Weighted clusters for a compass-type model on the J₁–J₂ diamond lattice, K = (−1, −0.8, −1)

Spins 1/2 with Pauli matrices σ = (X, Y, Z) sit on the infinite J₁–J₂ diamond lattice. Its 3D cell has two sites (A1, A2), and A2(1,0,0) is A2 shifted by (1,0,0) cells. Each cell's 16 bonds form three symmetry classes:
class 1, K₁ = −1: x-bonds A1–A2, A1–A2(1,0,0), A1–A2(0,1,0), A1–A2(0,0,−1) (first neighbours, making a connected net)
class 2, K₂ = −0.8: x-bonds A1–A1(1,0,0), A1–A1(0,1,0), A1–A1(1,0,1), A1–A1(0,1,1), A2–A2(1,0,0), A2–A2(0,1,0), A2–A2(1,0,1), A2–A2(0,1,1) (second neighbours, making separate nets)
class 3, K₃ = −1: y-bonds A1–A1(0,0,1), A2–A2(1,−1,0); z-bonds A1–A1(1,−1,0), A2–A2(0,0,1) (second neighbours, making sheets)
H = Σ K σᵞᵢσᵞⱼ counts each bond once. Here γ is the bond's own axis. Bound the ground-state energy per site, e.

Bounds are rounded outwards (lower ones down, upper ones up), and a tiny safety margin can shift even round values. Gaps and percentages come from the printed numbers.

Let k₁, k₂, k₃ be the means of ⟨σᵞσᵞ⟩ over each class. Then e = −2k₁ − 3.2 k₂ − 2k₃. A symmetry that permutes the bonds' axes permutes X, Y and Z with them, by a rotation that includes time reversal if the permutation is odd. A site's half of its bonds splits by axis into anticommuting sums, with norms (5.2, 1, 1) at A1. Their squares add, so e ≥ −√(5.2² + 1² + 1²) ≥ −5.3889.

Any state bounds e from above. These repeat a unit along the given cell vectors, perhaps with commuting or disjoint gates on top, so that interval arithmetic can evaluate them on the infinite lattice.
optimized unit | repeated by | e ≤
two unentangled spins | (1,0,0) (0,1,0) (0,0,1) | −5.2 + 10⁻⁶
two spins with 16 commuting gates exp(−iθSᶻSᶻ), one a bond, in local axes | (1,0,0) (0,1,0) (0,0,1) | −5.2479
one 16-site cluster | (2,−2,0) (1,1,0) (1,0,2) | −5.2180
one 16-site cluster joined by four 4-site gates | (2,−2,0) (1,1,0) (1,0,2) | −5.2360

For Anderson's cluster bound, spread one cell's total couplings, −4 for k₁, −6.4 for k₂ and −4 for k₃, over the matching terms in a cluster, to make an operator W. Averaged over its symmetry copies, ⟨W⟩ = 2e in the ground state, so e ≥ λ/2 for its lowest eigenvalue λ. The weights can be tuned, and other terms added with weights that cancel over equivalent places, since neither changes that average. These are five of 38 clusters tried with tuned weights, each the best trade-off of bound and simplicity in its size range, except IV, picked as a weaker contrast:
I, a square with two of its 36 neighbours: A1, A2, A2(1,−1,0), A1(1,−1,0), A1(0,−1,0), A2(1,0,0)
II, a class-3 bond with six of its 25 neighbours: A1, A1(0,0,1), A2(0,0,1), A2(0,0,−1), A2(1,0,0), A2(0,1,0), A2(1,0,1), A2(0,1,1)
III, a tetrahedron with six of its 34 neighbours: A1, A1(1,0,0), A1(0,1,0), A1(0,0,−1), A2(0,0,−1), A2(1,1,0), A2(1,0,0), A2(0,1,0), A2(1,0,−1), A2(0,1,−1)
IV, A1 with four of its 16 neighbours and six further sites: A1, A2, A2(1,0,0), A2(0,1,0), A2(0,0,−1), A2(1,1,0), A2(−1,0,−1), A2(0,−1,−1), A2(1,1,1), A1(1,1,1), A1(−1,−1,−1)
V, a tetrahedron with ten of its 34 neighbours: A1, A1(1,0,0), A1(0,1,0), A1(0,0,−1), A2(0,0,−1), A2(1,1,0), A2(1,0,0), A2(0,1,0), A2(1,0,−1), A2(0,1,−1), A2, A2(2,0,0), A2(0,2,0), A2(0,0,−2)

The table has certified lower bounds on e, with the number of free weights in brackets. The gap is from a row's best bound to the best trial state's energy, relative to that energy's magnitude, 5.2479.
cluster | sites | bonds by class | equal weights | tuned weights | added pair terms | added four-site terms | gap | seconds
I | 6 | 6+4+2 | −5.5341 | −5.4288 (1) | −5.4288 (4) | none free | 3.4% | 0.2
II | 8 | 6+4+5 | −5.3798 | −5.3130 (3) | −5.3049 (14) | −5.3038 (24) | 1.1% | 0.6
III | 10 | 12+12+6 | −5.3805 | −5.3035 (3) | −5.2984 (12) | not run | 0.96% | 0.7
IV | 11 | 8+12+4 | −5.4542 | −5.4392 (3) | −5.3943 (20) | not run | 2.8% | 0.8
V | 14 | 16+20+10 | −5.3304 | −5.2982 (6) | −5.2964 (23) | not run | 0.92% | 23
On V, tuned weights close 39% of the gap from −5.3304 and added pair terms 2.2%. The 10 sites of III beat the 11 of IV by 0.0959.

Number the sites of II from 1 to 8. Each row's terms share its weight evenly.
for | terms | equal weight | mean in a ground state of that W | tuned weight
k₁ | 1–4, 2–3 | −4/3 | 0.979 | 5.8
k₁ | 1–5, 1–6, 2–7, 2–8 | −8/3 | 0.950 | −9.8
k₂ | 3–7, 3–8, 4–5, 4–6 | −6.4 | 0.970 | −6.4
k₃ | 1–2 | −0.8 | 0.202 | −0.4
k₃ | 5–6, 7–8 | −1.6 | 0.173 | −1.8
k₃ | 5–7, 6–8 | −1.6 | 0.173 | −1.8
Equal weights let k₃ be 0.173 on 5–7 but 0.202 on the equivalent 1–2. Tuning gives these two terms the weights −0.90 and −0.40, and both means become 0.118 in a mixture of the tuned W's lowest states. With these rounded weights, interval Cholesky factorization proves W ≥ −10.6264, so e ≥ −5.3132. The table's −5.3130 comes from a separate certificate, with the weights tuned to seven decimals.

That optimum still tells apart operators that the lattice makes equivalent. Added terms equalize the set below, the best of up to four tried, using two of the eleven further free weights.
added terms | mean beforehand | weight
X₁X₂ | 0.000 | 1.3
X₅X₆, X₇X₈ | 0.985 | 0.1
X₅X₇, X₆X₈ | 0.000 | −1.4
The six earlier weights are now 5.5, −9.5, −6.4, −0.4, −2, −1.6. With this rounding, W ≥ −10.6110, so e ≥ −5.3055, a gain of 0.0077. The table's −5.3049 comes from a separate certificate, with all 14 free weights tuned to seven decimals.

The best lower bound is the table's entry for V with added pair terms, whose certificate isn't printed. So −5.2964 ≤ e ≤ −5.2479, which is 0.0479 to 0.0964 below the unentangled state's −5.2.
uncertified mean | optimum of cluster V | best trial state | difference × coefficient in e
k₁ | 0.9814 | 0.9909 | −0.0190
k₂ | 0.9814 | 0.9909 | −0.0304
k₃ | 0.0966 | 0.0478 | 0.0976
The last column adds up to 0.0482, which differs from cluster V's gap of 0.0485 owing to rounding.

Retuning cluster III, without added terms, at other values of K₃ gives these bounds, beside its uncertified means:
K₃ | e ≥ | k₁ | k₂ | k₃
−1.75 | −5.5368 | 0.92 | 0.93 | 0.21
−1.5 | −5.4424 | 0.95 | 0.95 | 0.17
−1.25 | −5.3650 | 0.96 | 0.97 | 0.14
−0.75 | −5.2571 | 0.99 | 0.99 | 0.08
−0.5 | −5.2250 | 0.99 | 0.99 | 0.05
0 | −5.2001 | 1.00 | 1.00 | 0.00
Used as a trial state at another K₃, the original ground state has energy e + (2k₃)(K₃ + 1), which can't be below that row's bound. Since e ≤ −5.2479, K₃ = 0 gives k₃ ≥ (−5.2001 + 5.2479)/2 ≥ 0.023 and K₃ = −1.75 gives k₃ ≤ (−5.5368 + 5.2479)/(−1.5) ≤ 0.193.